A spin glass with local fields on the Shastry–Sutherland lattice, repeating every 16 sites

The infinite Shastry–Sutherland lattice has sites (1,−2), (−2,−1), (2,1), (−1,2), repeated with periods (6,0) and (0,6), with metric R² = x² + y². Spins σ = ±1 have H = −Σ J σσ′ − Σ η σ, with bonds on the pairs at R² = 8 and those at 10. The couplings have periods (12,0) and (0,12). A cell's sites are a (1,−2), b (7,−2), c (−2,−1), d (4,−1), e (2,1), f (8,1), g (−1,2), h (5,2), i (1,4), j (7,4), k (−2,5), l (4,5), m (2,7), n (8,7), o (−1,8), p (5,8). Two letters name a bond, which may cross into the next cell. Unless listed, J = 1 and η = 0.

Sample 1: J = −1 on ae, dh, eh, ik, jl, no, np; η = −1 on c; η = 1 on i, k; η = −2 on b, d, m; η = 2 on g.
Sample 2: J = −1 on bn, co, mo; η = −1 on a, p; η = 1 on c, d, e, i; η = −2 on h.
Sample 3: J = −1 on bd, bn, bp, cf, fh, jn; η = 1 on d, k; η = −2 on b; η = 2 on l.
Sample 4: J = −1 on im, lp, no; η = 1 on e; η = −2 on c, k.

Bound each sample's ground-state energy per cell, E₀, over all configurations of the infinite lattice.

Per cell, E = −S + 2W, where S is the sum of the strengths |J| and |η|, and W is that sum over the broken (positive) terms. A loop with a negative product of J, or a path [a…b] with a negative product of J and its two end fields, must break one of these terms. If such loops and paths are weighted so that those through each term add to at most its strength, their total weight is at most W. Those tried here repeat no letter, paths have at most 6 terms, and loops must close in the infinite lattice.

Sample 1 has S = 51. Its shortest candidates have 3 terms ([cg], [ik], [im], ade, bnp, gik, hjl, kno), and the best weights give W ≥ 7. Breaking ad, bn, cg, hj, ik, im, kn in every cell would pay for these, but gives bdhf no break. Allowing up to 4, 5 terms (32, 106 candidates) gives 9, 10.
The certificate puts weight 1 on ade, bnp, hjl, kno, [cg], [im], egki, bcfhd, [bfjk], [gilm]. So E₀ ≥ −51 + 2·10 = −31.
Setting σ = +1 only on h, j, k, n breaks ae, bn, fh, fj, gk, hl, ko, g, i (a single letter is a field), so W = 10 and E₀ = −31. The shortest loops and paths proved 70% of W. A ground state can break terms with spare strength only at zero density, and here these are ac, am, ao, co, dp, eh, fg, jn, lp, mo, mp, b, d.

Sample 2 has S = 48. Its shortest candidates have 3 terms ([ac], [ad], [ae], [dh], [dp], [eh], aco, amo, bnp), and the best weights give W ≥ 5. Breaking ac, am, bn, d, e in every cell would pay for these, but gives ikom no break. Allowing up to 4 terms (25 candidates) gives 7.
The certificate puts weight 1 on aco, bnp, [ad], [eh], ikom, [cfh], [ilp]. So E₀ ≥ −48 + 2·7 = −34.
Setting σ = +1 on the whole cell breaks bn, co, mo, a, h, p, so W = 7 and E₀ = −34. The shortest loops and paths proved 71% of W. Strength is spare on ae, am, bc, bd, bf, cg, de, dh, dp, eg, ei, fg, fj, gi, gk, hj, hl, jk, jl, jn, kn, lm, mp, no.

Sample 3 has S = 46. Its shortest candidates have 3 terms (bcf, cfg, fhj, jkn), and the best weights give W ≥ 3. Breaking cf, fh, jk in every cell would pay for these, but gives bcon no break. Allowing up to 4 terms (8 candidates) gives 4.
The certificate puts weight 1 on cfg, fhj, jkn, bcon. So E₀ ≥ −46 + 2·4 = −38.
Setting σ = −1 only on b, f breaks bc, fg, fj, jn, so W = 4 and E₀ = −38. The shortest loops and paths proved 75% of W.

Sample 4 has S = 45. Its shortest candidates have 3 terms (ilm, kno, lmp), and the best weights give W ≥ 2. Breaking kn, lm in every cell would pay for these, but gives bcon no break. Allowing up to 4 terms (11 candidates) gives 4.
The certificate puts weight 1 on ilm, kno, jlpn, [cae]. So E₀ ≥ −45 + 2·4 = −37.
Setting σ = −1 on the whole cell breaks im, lp, no, e, so W = 4 and E₀ = −37. The shortest loops and paths proved 50% of W.

All this took 0.2 s, with the cell's loops and paths already listed.